Three proposed lower bounds for LiHe⁴⁺ at R = 1.4

In atomic units and in the continuum, h = −∇²/2 − 3/r₁ − 2/r₂, with the centres fixed 1.4 apart. E is its lowest level.
Test these claims.
(a) exp(−3r₁ − 2r₂) has the local energy −13/2 − 6·cos θ, with θ the angle at the electron. Where r₁ = r₂ = 1.4, θ = 60°, and the electron is mostly closer, so E ≥ −13/2 − 3.
(b) By Teller's theorem the total energy, with the repulsion 6/1.4, is at least that of the separated parts, so E ≥ −9/2 − 6/1.4.
(c) The first atom has at least −9/2, and by Newton's theorem its cloud feels at most 2/1.4 from the other centre, so E ≥ −9/2 − 2/1.4.

Final and intermediate bounds are rounded outwards (lower ones down, upper ones up) unless marked otherwise, with their coefficients and those of P rounded in the safe direction. The gap comes from the printed bounds.

1. A bound that holds. Put ξ = (r₁ + r₂)/1.4, η = (r₂ − r₁)/1.4, x = (1 − η)/2 and ψ = (ξ + c)^σ·e^(βη − pξ)P(x), with σ = 7/(2p) − 1. Then hψ/ψ + 2p²/1.4² = (GP/P − f)/(2r₁r₂), where y = 1/(ξ + c),
f = σ[2pc + σ + 1 − 2(p(c² − 1) + cσ)y + (σ − 1)(c² − 1)y²] and GP = x(1 − x)(4(p² − β²)P + 4βP′ − P″) + (1 − 2x)((2β − 1.4)P − P′).
By Barta's inequality, P > 0 and GP ≥ P·max f prove that h is at least −2p²/R², with R the distance between the centres. P comes from the power series, and a polynomial is nonnegative on [0, 1] if its coefficients' running sums are.
At p = 2.47, σ = 7/4.94 − 1 ≈ 0.41700, and c = 0.9 gives f ≤ 2.445 + 0.079y + 0.047y² ≤ 2.500 for 0 < y ≤ 1/1.9.
With β = 1.5, P = 1 − 0.9x + 1.4x² + 0.3x³ + 1.4x⁴ + 1.5x⁵ + 1.8x⁶ has GP − 2.500P = 0.2136x + 0.25316x² + 0.47828x³ − 0.46396x⁴ + 2.71396x⁵ + 90.52036x⁶ − 65.93892x⁷ − 27.72648x⁸, with running sums 0, 0.2136, 0.46676, 0.94504, 0.48108, 3.19504, 93.7154, 27.77648, 0.05.
So E ≥ −2·2.47²/1.4² ≥ −6.226.

2. A trial state. Take e^(−2.23ξ)Y with Y = 1 + 1.4η + 1.6η² + 1.3η³ + 0.7η⁴. The volume element is (ξ² − η²)dξ dη. So for charges Z₁ and Z₂ and a decay rate w in ξ, ⟨h⟩ = 2⟨w²(ξ² − 1) + (1 − η²)Y′²/Y² − R(Z₁ + Z₂)ξ − R(Z₁ − Z₂)η⟩/(R²⟨ξ² − η²⟩), with separate averages over ξ and η. The weight e^(−4.46ξ) on ξ > 1 gives ⟨ξ⟩ = 273/223 and ⟨ξ²⟩ = 77029/49729. Also
Y² = 1 + 2.8η + 5.16η² + 7.08η³ + 7.6η⁴ + 6.12η⁵ + 3.93η⁶ + 1.82η⁷ + 0.49η⁸ and (1 − η²)Y′² = 1.96 + 8.96η + 19.2η² + 23.84η³ + 11.97η⁴ − 10.96η⁵ − 25.29η⁶ − 21.84η⁷ − 7.84η⁸.
The weight Y² has mean 7648/1575 on |η| < 1, and gives ⟨η⟩ = 53957/76480, ⟨η²⟩ ≈ 0.6038584 and ⟨(1 − η²)Y′²/Y²⟩ = 98753/76480. So
⟨h⟩ ≈ 2(2.23²·0.548975 + 1.291226 − 7·1.224215 − 1.4·0.7055047)/(1.4²(1.548975 − 0.6038584)), and ⟨h⟩ ≤ −5.977.

3. The claims.
(a) comes to −9.5. That's true, as E ≥ −6.226, but the argument fails. Barta's bound needs the least local energy anywhere, however unlikely the place. On the axis beyond either centre θ = 0, which gives −25/2.
(b) comes to −8.785 (rounded up). That's true, as E ≥ −6.226, but the argument fails. Teller's theorem is about the Thomas–Fermi functional, not the Schrödinger equation.
(c) comes to −5.929 (rounded down), and is false: the trial state lies at least 0.048 below it. Newton's theorem needs a spherical cloud, and the electron can move towards the other centre.

Result: −6.226 ≤ E ≤ −5.977. The gap is 4.2% of the trial state's total binding, 5.977.